A sum of squares for the Hubbard model on a square pyramid

The operator cᵢσ removes an electron of spin σ, with nᵢσ = c†ᵢσcᵢσ and nᵢ = nᵢ↑ + nᵢ↓. Summing over both spins, over all sites and over the bonds 1–2, 1–4, 1–5, 2–3, 2–5, 3–4, 3–5, 4–5, H = −Σ t(c†ᵢσcⱼσ + h.c.) + Σ U nᵢ↑nᵢ↓. There are N particles. Enclose the lowest eigenvalue E₀ for
  (a) t = 1; U = 2; N = 2
  (b) t = 2 on 1–2, 1–4, 2–3, 3–4 and 3 elsewhere; U = 6; N = 2

Bounds are rounded outwards (lower ones down, upper ones up). Unless stated otherwise, percentages come from the rounded numbers as printed.

(a) The aim is to write the energy as a constant plus squares A†A, whose means cannot be negative. H is unchanged by complex conjugation, ↑ ↔ ↓ and the site permutations (1 2 3 4) and (1 3). Average the ground state over the group that these generate, and write ≃ between operators that then have equal means. Then H ≃ −16c†₁↑c₂↑ − 16c†₁↑c₅↑ + 8n₁↑n₁↓ + 2n₅↑n₅↓. Take
  A₁ = n₃↓ − c†₃↓c₄↓ (a G condition, as squares of one-body operators are called)
    A₁†A₁ = n₃↓ + n₄↓ − n₃↓n₄↓ − (c†₃↓c₄↓ + h.c.) ≃ 2n₁↑ − 2c†₁↑c₂↑ − n₁↑n₂↑
  A₂ = 4n₅↑ − 5c†₅↑c₁↑ (a G condition)
    A₂†A₂ = 25n₁↑ + 16n₅↑ − 25n₁↑n₅↑ − (20c†₁↑c₅↑ + h.c.) ≃ 25n₁↑ + 16n₅↑ − 40c†₁↑c₅↑ − 25n₁↑n₅↑
  (Σn − 2) ≃ −2 + 8n₁↑ + 2n₅↑, whose mean is 0
Let W = 160A₁†A₁ + 8A₂†A₂ − 65(Σn − 2), and compare it with the energy term by term:
operator | coefficient in W | in 20H
c†₁↑c₂↑ | 160·(−2) = −320 | −320
c†₁↑c₅↑ | 8·(−40) = −320 | −320
n₁↑n₁↓ | 0 | 160
n₅↑n₅↓ | 0 | 40
n₁↑ | 160·2 + 8·25 − 65·8 = 0 | 0
n₁↑n₂↑ | 160·(−1) = −160 | 0
n₅↑ | 8·16 − 65·2 = −2 | 0
n₁↑n₅↑ | 8·(−25) = −200 | 0
1 | −65·(−2) = 130 | 0
So 20H ≃ W − 130 + 2n₅↑ + 160n₁↑n₁↓ + 160n₁↑n₂↑ + 200n₁↑n₅↑ + 40n₅↑n₅↓. As ⟨W⟩ ≥ 0 and products of n's have means in [0, 1] and the other terms in [−½, ½], E₀ ≥ −13/2 = −6.5.

For an upper bound, fill the orbital (3, 3, 3, 3, 4) with both spins. Then γᵢⱼ = ⟨c†ᵢcⱼ⟩ for one spin is the sum of vᵢvⱼ/|v|² over the orbitals v, so γ₁₁ = γ₂₂ = γ₃₃ = γ₄₄ = γ₁₂ = γ₁₄ = γ₂₃ = γ₃₄ = 9/52, γ₅₅ = 4/13, γ₁₅ = γ₂₅ = γ₃₅ = γ₄₅ = 3/13. By Wick's theorem, ⟨nᵢnⱼ⟩ = γᵢᵢγⱼⱼ − γᵢⱼ², without the last term for opposite spins, so ⟨n₁↑n₁↓⟩ = ⟨n₂↑n₂↓⟩ = ⟨n₃↑n₃↓⟩ = ⟨n₄↑n₄↓⟩ = 81/2704, ⟨n₅↑n₅↓⟩ = 16/169. This gives −16·(9/52) − 16·(3/13) = −84/13 from the hopping and 8·(81/2704) + 2·(16/169) = 145/338 from the interaction. So ⟨H⟩ = −2039/338 ≤ −6.0325.

Hence −6.5 ≤ E₀ ≤ −6.0325, a gap of 7.2% of the energy that the trial state gains by hopping (6.462). Numerically (uncertified) E₀ ≈ −6.1303, so the lower bound has 79% of the slack. Of the unrounded lower bound's slack in the ground state, in shares rounded to add up, the squares in turn hold 7%, 10%, and the leftover terms 83%.

(b) Average as before. Then H ≃ −32c†₁↑c₂↑ − 48c†₁↑c₅↑ + 24n₁↑n₁↓ + 6n₅↑n₅↓. Take
  A₁ = 3 − 2n₁↓ − 2n₂↑ − n₂↓ − n₃↓ + 4n₄↑ − 2n₄↓ − 5n₅↑ − 3n₅↓ − 4c†₄↑c₅↑ + 4c†₅↑c₄↑ + 6n₄↑n₄↓
    A₁†A₁ = 9 − 8n₁↓ − 8n₂↑ − 5n₂↓ − 5n₃↓ + 56n₄↑ − 8n₄↓ + 11n₅↑ − 9n₅↓ + 8n₁↓n₂↑ + 4n₁↓n₂↓ + 4n₁↓n₃↓ − 16n₁↓n₄↑ + 8n₁↓n₄↓ + 20n₁↓n₅↑ + 12n₁↓n₅↓ + 4n₂↑n₂↓ + 4n₂↑n₃↓ − 16n₂↑n₄↑ + 8n₂↑n₄↓ + 20n₂↑n₅↑ + 12n₂↑n₅↓ + 2n₂↓n₃↓ − 8n₂↓n₄↑ + 4n₂↓n₄↓ + 10n₂↓n₅↑ + 6n₂↓n₅↓ − 8n₃↓n₄↑ + 4n₃↓n₄↓ + 10n₃↓n₅↑ + 6n₃↓n₅↓ + 80n₄↑n₄↓ − 72n₄↑n₅↑ − 24n₄↑n₅↓ + 20n₄↓n₅↑ + 12n₄↓n₅↓ + 30n₅↑n₅↓ − 24n₁↓n₄↑n₄↓ − 24n₂↑n₄↑n₄↓ − 12n₂↓n₄↑n₄↓ − 12n₃↓n₄↑n₄↓ − 60n₄↑n₄↓n₅↑ − 36n₄↑n₄↓n₅↓ − (36c†₄↑c₅↑ + 24n₄↓c†₄↑c₅↑ + h.c.) ≃ 9 + 22n₁↑ + 2n₅↑ − 72c†₁↑c₅↑ + 84n₁↑n₁↓ + 18n₁↑n₂↑ − 12n₁↑n₂↓ − 8n₁↑n₃↑ − 16n₁↑n₅↑ + 48n₁↑n₅↓ + 30n₅↑n₅↓ − 48n₁↑c†₁↓c₅↓ − 36n₁↑n₁↓n₂↑ − 36n₁↑n₁↓n₃↑ − 96n₁↑n₁↓n₅↑
  A₂ = n₃↑ − c†₃↑c₄↑ (a G condition)
    A₂†A₂ = n₃↑ + n₄↑ − n₃↑n₄↑ − (c†₃↑c₄↑ + h.c.) ≃ 2n₁↑ − 2c†₁↑c₂↑ − n₁↑n₂↑
  A₃ = 4n₄↓ − 3c†₄↓c₅↓ + 3n₄↑n₄↓
    A₃†A₃ = 16n₄↓ + 9n₅↓ + 33n₄↑n₄↓ − 9n₄↓n₅↓ − (12c†₄↓c₅↓ + 9n₄↑c†₄↓c₅↓ + h.c.) ≃ 16n₁↑ + 9n₅↑ − 24c†₁↑c₅↑ + 33n₁↑n₁↓ − 9n₁↑n₅↑ − 18n₁↑c†₁↓c₅↓
  A₄ = 6c†₃↑c₃↓ − 5c†₃↑c₅↓ (a G condition)
    A₄†A₄ = 36n₃↓ + 25n₅↓ − 36n₃↑n₃↓ − 25n₃↑n₅↓ − (30c†₃↓c₅↓ − 30n₃↑c†₃↓c₅↓ + h.c.) ≃ 36n₁↑ + 25n₅↑ − 60c†₁↑c₅↑ − 36n₁↑n₁↓ − 25n₁↑n₅↓ + 60n₁↑c†₁↓c₅↓
  (Σn − 2) ≃ −2 + 8n₁↑ + 2n₅↑, whose mean is 0
Let W = A₁†A₁ + 96A₂†A₂ + 4A₃†A₃ + 2A₄†A₄ − 44(Σn − 2):
operator | in W | in 6H
c†₁↑c₂↑ | 96·(−2) = −192 | −192
c†₁↑c₅↑ | −72 + 4·(−24) + 2·(−60) = −288 | −288
n₁↑n₁↓ | 84 + 4·33 + 2·(−36) = 144 | 144
n₅↑n₅↓ | 30 | 36
n₁↑ | 22 + 96·2 + 4·16 + 2·36 − 44·8 = −2 | 0
n₅↑ | 2 + 4·9 + 2·25 − 44·2 = 0 | 0
n₁↑n₂↓ | −12 | 0
n₁↑n₂↑ | 18 + 96·(−1) = −78 | 0
n₁↑n₃↑ | −8 | 0
n₁↑n₅↓ | 48 + 2·(−25) = −2 | 0
n₁↑n₅↑ | −16 + 4·(−9) = −52 | 0
n₁↑n₁↓n₂↑ | −36 | 0
n₁↑n₁↓n₃↑ | −36 | 0
n₁↑c†₁↓c₅↓ | −48 + 4·(−18) + 2·60 = 0 | 0
n₁↑n₁↓n₅↑ | −96 | 0
1 | 9 − 44·(−2) = 97 | 0
So 6H ≃ W − 97 + 2n₁↑ + 78n₁↑n₂↑ + 12n₁↑n₂↓ + 8n₁↑n₃↑ + 52n₁↑n₅↑ + 2n₁↑n₅↓ + 6n₅↑n₅↓ + 36n₁↑n₁↓n₂↑ + 36n₁↑n₁↓n₃↑ + 96n₁↑n₁↓n₅↑. Thus E₀ ≥ −97/6 ≥ −16.1667.

For an upper bound, fill the orbital (3, 3, 3, 3, 4) with both spins. Then γ₁₁ = γ₂₂ = γ₃₃ = γ₄₄ = γ₁₂ = γ₁₄ = γ₂₃ = γ₃₄ = 9/52, γ₅₅ = 4/13, γ₁₅ = γ₂₅ = γ₃₅ = γ₄₅ = 3/13. By Wick's theorem, ⟨n₁↑n₁↓⟩ = ⟨n₂↑n₂↓⟩ = ⟨n₃↑n₃↓⟩ = ⟨n₄↑n₄↓⟩ = 81/2704, ⟨n₅↑n₅↓⟩ = 16/169. This gives −32·(9/52) − 48·(3/13) = −216/13 from the hopping and 24·(81/2704) + 6·(16/169) = 435/338 from the interaction. So ⟨H⟩ = −5181/338 ≤ −15.3284.

Hence −16.1667 ≤ E₀ ≤ −15.3284, a gap of 5.0% of the energy that the trial state gains by hopping (16.615). Numerically E₀ ≈ −15.5621, so the lower bound has 72% of the slack. The squares hold 43%, 10%, 8%, 4%, and the leftover terms 35%.